Three strictly correlated electrons in a row of three model atoms

On a continuous line, the density ρ is a sum of normalized peaks, with weights 1 for exp(−1.5|x|), 1 for exp(−2|x − 5|) and 1 for exp(−2|x − 8|). Pairs at distance d repel with w = exp(−d/2). V is the least mean repulsion of any plan, a joint distribution of the three positions with density ρ.

Bounds on the repulsion are rounded outwards (lower ones down, upper ones up), but the terms of a sum to the nearest. Gaps come from the printed numbers.

Let N(x) be the mean number to the left of x. For falling, convex w, Seidl's plan is optimal (Colombo, De Pascale and Di Marino): draw t uniformly from (0, 1), and put the electrons where N(x) = t, t + 1 and t + 2. It keeps the count in every interval as steady as whole numbers allow. Here the electrons' territories meet at x = 2.86 and 6.50.

To bound its energy, cut t into K equal slices. Since w is convex, a pair's mean repulsion in a slice is at least w at its mean distance (Jensen), and at most the chord of w there, drawn across all distances that the positions' ranges allow (w at the least, if they are unbounded). For K = 5, with the chords from unrounded positions:
t | ranges of the positions | mean positions | repulsion ≥ | ≤
0 to 0.2 | −∞ to −0.61, 2.86 to 4.54, 6.50 to 7.55 | −1.28, 4.08, 7.16 | 0.0686 + 0.0147 + 0.2144 ≥ 0.297 | 0.467
0.2 to 0.4 | −0.61 to −0.15, 4.54 to 4.89, 7.55 to 7.89 | −0.35, 4.73, 7.74 | 0.0789 + 0.0175 + 0.2220 ≥ 0.318 | 0.324
0.4 to 0.6 | −0.15 to 0.15, 4.89 to 5.11, 7.89 to 8.11 | 0.00, 5.00, 8.00 | 0.0821 + 0.0183 + 0.2231 ≥ 0.323 | 0.326
0.6 to 0.8 | 0.15 to 0.61, 5.11 to 5.45, 8.11 to 8.46 | 0.353, 5.261, 8.266 | 0.0859 + 0.0191 + 0.2226 ≥ 0.327 | 0.334
0.8 to 1 | 0.61 to 2.86, 5.45 to 6.50, 8.46 to ∞ | 1.24, 5.84, 8.96 | 0.1003 + 0.0211 + 0.2101 ≥ 0.331 | 0.575

Averaging over the slices, with the last upper bound standing for V in gap/V:
K | V ≥ | V ≤ | gap/V | time
1 | 0.318 | 2.162 | 575% | 0.01 s
2 | 0.319 | 0.645 | 102% | 0.01 s
5 | 0.3192 | 0.4052 | 27% | 0.03 s
20 | 0.3202 | 0.3305 | 3.2% | 0.09 s
100 | 0.32045 | 0.32137 | 0.29% | 0.4 s
500 | 0.320508 | 0.320608 | 0.031% | 2 s

The dual certificate is the Kantorovich potential u, whose slope at x is the leftward force from the other electrons when one is at x. With u(−∞) = 0, uncertified and from unrounded positions:
x | ρ | N(x) | the others | u′ | u
−2 | 0.037 | 0.025 | 3.5, 6.7 | 0.038 | 0.094
−1 | 0.17 | 0.112 | 4.3, 7.3 | 0.044 | 0.135
0 | 0.75 | 0.500 | 5.0, 8.0 | 0.050 | 0.182
1 | 0.17 | 0.889 | 5.7, 8.8 | 0.057 | 0.236
2 | 0.040 | 0.976 | 6.3, 9.5 | 0.071 | 0.299
3 | 0.027 | 1.004 | −3.3, 6.5 | 0.064 | 0.377
4 | 0.14 | 1.067 | −1.3, 7.1 | 0.074 | 0.446
5 | 1.0 | 1.501 | 0.0, 8.0 | 0.070 | 0.519
6 | 0.15 | 1.941 | 1.4, 9.1 | 0.057 | 0.584
7 | 0.15 | 2.058 | −1.4, 3.9 | −0.116 | 0.548
8 | 1.0 | 2.499 | 0.0, 5.0 | −0.121 | 0.429
9 | 0.14 | 2.932 | 1.3, 5.9 | −0.119 | 0.309

Moving the peaks, with their shapes fixed (K = 200):
centres | V ≥ | V ≤
0, 2.5, 4 | 0.85211 | 0.85271
0, 3.75, 6 | 0.51702 | 0.51747
0, 7.5, 12 | 0.13116 | 0.13144
0, 10, 16 | 0.05685 | 0.05712